Lower bounds from spin-reflection positivity for an acyclic C₁₄H₁₆ non-Kekulé diradical in the Hubbard model

The molecule is C₁₄H₁₆, with the SMILES [CH2]C(=C)C=C(C([CH2])=C)C(C=C)=CC=C. Its 14 carbons, numbered in that order, have one π orbital each, and the 13 bonds are 1–2–3, 4–5–6–7, 9–10–11, 12–13–14, 2–4, 5–9, 6–8 and 9–12. The Hamiltonian is H = −t Σ hᵢⱼ + U Σ nᵢ↑nᵢ↓, where hᵢⱼ = Σσ (c†ᵢσ cⱼσ + h.c.) hops along a bond. Here t = 1 and U = 1.5, so energies are in units of t.

E(M) is the lowest energy of this finite lattice model with 14 π electrons and Sᶻ = M, that is, with total spin at least M. We certify these energies and the spin gap.

Bounds are rounded outwards (lower ones down, upper ones up), unless marked ≈. Differences and percentages come from the printed numbers.

Atoms 1, 3, 4, 6, 9, 11 and 13 form one sublattice, against seven in the other, and we start from half the difference, M = 0. Exchange particles and holes for the down spins, with a sign on one sublattice. A state becomes a 3432×3432 matrix W, indexed by the occupations a of seven up electrons and b of seven down holes. H acts as L(W) = TW + WT + D∘W, where T is the spinless hopping, ∘ multiplies entries, and D(a, b) = 10.5 − 1.5a·b. The cross term is minus a Gram matrix.

Replacing a Hermitian W by |W| can't raise that term and changes no other, so some lowest state has W₀ ⪰ 0 (Lieb). If W ≻ 0 and L(W) ⪰ eW, then E(0) tr(W₀W) = tr(W₀L(W)) ≥ e tr(W₀W). This matrix form of Barta's bound needs only 3432×3432 factorizations for 11,778,624 amplitudes. The Hückel levels are ±2.262, ±1.760, ±1.588, ±1.260, ±0.750, ±0.335 and 0 (twice). W = 1 has L(W) = 2T, so the lowest seven give e ≈ 2×(−7.955) = −15.910. The best determinant found gives −11.16611 and a converged Lanczos vector −11.70230. Errors below are measured from the latter, as shares of the correlation energy between the two, 0.53619.

The matrix exp(−βT) is a projected spin-density-wave state, and multiplying its entries by exp(−gD), a Gutzwiller factor, keeps it positive. With tr W² = 1 and δ = 10⁻⁷ added to the diagonal, the largest e and the Rayleigh quotient bracket E(0) (a dash is below −100):

β | g = 0 | g = 0.1 | g = 0.2
0.5 | [−12.70, −9.1] | [−13.0, −8.5] | [−13.2, −7.8]
1 | [−62, −10.98] | [−12.32, −10.94] | [−12.30, −10.6]
3 | [–, −11.13] | [−32, −11.49] | [−23, −11.606]

The best lower bound here, at β = 1 and g = 0.2, errs by 111%, and the best upper bound, at β = 3 and g = 0.2, by 18%. The latter state's own lower bound is worse than that of W = 1. Lanczos vectors grown from W = 1 needn't be positive, so δ is tuned for their lower bounds.

steps | least eigenvalue of W | δ | E(0) ≥ | error | E(0) ≤ | error
8 | −0.008 | 0.03 | −12.18 | 89% | −11.271 | 80%
16 | −0.003 | 0.1 | −13.87 | 404% | −11.678 | 4.5%
32 | −4×10⁻⁵ | 0.001 | −12.21 | 95% | −11.70228 | 0.0037%

After 97 Lanczos steps, W's eigenvalues begin 0.645, 0.645, 0.145, 0.145 and 0.133, and 270 of the 3432 are below 10⁻⁷. With δ = 10⁻⁹ it proves −11.70231 ≤ E(0) ≤ −11.70230, in 320 s. Other sectors go the same way.

M | size of W | free electrons | E(M) ≥ | E(M) ≤ | E(M) − E(M − 1)
0 | 3432 | −15.910 | −11.7024 | −11.7023 | –
1 | 3003 | −15.910 | −11.6891 | −11.6890 | [0.0132, 0.0134]
2 | 2002 | −15.240 | −11.2365 | −11.2364 | [0.4525, 0.4527]
3 | 1001 | −13.740 | −10.1888 | −10.1887 | [1.0476, 1.0478]
4 | 364 | −11.220 | −8.3418 | −8.3417 | [1.8469, 1.8471]
5 | 91 | −8.044 | −5.9507 | −5.9506 | [2.3910, 2.3912]
6 | 14 | −4.524 | −3.3582 | −3.3581 | [2.5924, 2.5926]
7 | 1 | 0.000 | 0.0000 | 0.0000 | [3.3581, 3.3582]

So the ground state is a singlet, and the lowest state of higher spin is 0.0132 to 0.0134 above it, against 0.000 for free electrons.